Eight quantum particles joined as the complete multipartite graph K(2, 3, 3): bounds from springs

Eight distinguishable particles of mass 1, except that number 8 has mass 2, move in the three-dimensional continuum at zero total momentum. They are bonded along 13, 14, 15, 16, 17, 18, 23, 24, 25, 26, 27, 28, 36, 37, 38, 46, 47, 48, 56, 57, 58, and H = Σpᵢ²/2mᵢ + Σ_bonds v(r), with ħ = 1. Bound the ground-state energy E for v = −1/√r and v = r^(3/2).

Bounds are rounded outwards (lower ones down, upper ones up), and the constants in their formulas in the safe direction. Percentages come from the printed numbers.

If the kinetic energy is at least Σap², with each p conjugate to its bond, then E is at least the sum of the lowest levels e(a) of ap² + v. The naive split divides each particle's 1/2m equally among its bonds. Any springs kr²/2 on the bonds give a split that wastes nothing: if their ground state has ⟨r²⟩ = (3/2)D on a bond, then a = kD²/2 and p = Σₗ⟨rₗ·r⟩pₗ/⟨r²⟩ (optimized Hall–Post). In the tables D, a and e are rounded down in turn, and sums count each bond of a row. For k = 1 the normal modes' z = ω² solve (z − 3)(z − 5)³(z − 6)(2z − 15)(z − 8) = 0, and are 3, 5, 5, 5, 6, 7.50, 8, so Σω = ΣD ≈ 16.46.
bonds | naive a | D | a
13, 14, 15, 23, 24, 25 | 1/12 + 1/10 = 11/60 | 0.796894 | 0.317520
16, 17, 26, 27 | 1/12 + 1/10 = 11/60 | 0.796474 | 0.317185
18, 28 | 1/12 + 1/20 = 2/15 | 0.678968 | 0.230498
36, 37, 46, 47, 56, 57 | 1/10 + 1/10 = 1/5 | 0.831566 | 0.345751
38, 48, 58 | 1/10 + 1/20 = 3/20 | 0.714061 | 0.254941

For v = −1/√r, scaling gives e(a) ≥ −0.438042/a^(1/3). The best springs obey k ∝ 1/D^(5/4), solved by iteration (0.08 s) and rounded.
bond | naive e | e at k = 1 | tuned k | D | a | e
13 (×6) | −0.772 | −0.64209 | 0.76 | 0.9047 | 0.3110 | −0.64655
16 (×4) | −0.772 | −0.64232 | 0.74 | 0.9229 | 0.3151 | −0.64373
18 (×2) | −0.858 | −0.71444 | 1 | 0.7245 | 0.2624 | −0.68422
36 (×6) | −0.750 | −0.62412 | 0.69 | 0.9736 | 0.3270 | −0.63582
38 (×3) | −0.825 | −0.69083 | 0.92 | 0.7757 | 0.2767 | −0.67223
Summing over bonds gives E ≥ −16.411 (naive), −13.66791 (k = 1) and −13.65427 (tuned k). Parabolas α + 0.119 kr²/2 that touch v lie above it, so envelope theory gives Σα + (3/2)Σω ≤ −18.730 + 21.719 × √0.119, and E ≤ −11.237. A Gaussian with variances sD has ⟨H⟩ ≤ 5.4296/s − 18.609/s^(1/4), so E ≤ −13.256 at s = 1.23. Write it as exp(−ρ²/4s). Any function of this hyperradius ρ sees at most −1.0343∇² − 39.233/√ρ in 21 dimensions, the operator that reproduces those terms, so E ≤ −13.317.
Thus −13.65427 ≤ E ≤ −13.317. Relative to the best upper bound, the three splits fall short by 23%, 2.6% and 2.5%, and the envelope misses by 16%. Tuning the springs closes 4% of the gap left at k = 1.

For v = r^(3/2), scaling gives e(a) ≥ 2.70809 a^(3/7). The best springs obey k ∝ 1/D^(1/4), solved by iteration (0.08 s) and rounded.
bond | naive e | e at k = 1 | tuned k | D | a | e
13 (×6) | 1.308 | 1.656290 | 0.96 | 0.811745 | 0.316286 | 1.653528
16 (×4) | 1.308 | 1.655540 | 0.96 | 0.813038 | 0.317294 | 1.655784
18 (×2) | 1.141 | 1.443844 | 1 | 0.685263 | 0.234792 | 1.455311
36 (×6) | 1.358 | 1.717869 | 0.95 | 0.850125 | 0.343288 | 1.712614
38 (×3) | 1.201 | 1.507579 | 0.99 | 0.722240 | 0.258207 | 1.515826
Summing over bonds gives E ≥ 27.113 (naive), 34.277539 (k = 1) and 34.278088 (tuned k). Parabolas α + 1.57 kr²/2 that touch v lie above it, so envelope theory gives Σα + (3/2)Σω ≤ 5.101 + 24.239 × √1.57, and E ≤ 35.473. A Gaussian with variances sD has ⟨H⟩ ≤ 6.05964/s + 38.1101 s^(3/4), so E ≤ 34.306 at s = 0.412. Functions of its hyperradius see at most −1.15422∇² + 3.91942 ρ^(3/2) in 21 dimensions, so E ≤ 34.301.
Thus 34.278088 ≤ E ≤ 34.301. Relative to the best upper bound, the three splits fall short by 21%, 0.068% and 0.067%, and the envelope misses by 3.4%. Tuning the springs closes 2% of the gap left at k = 1.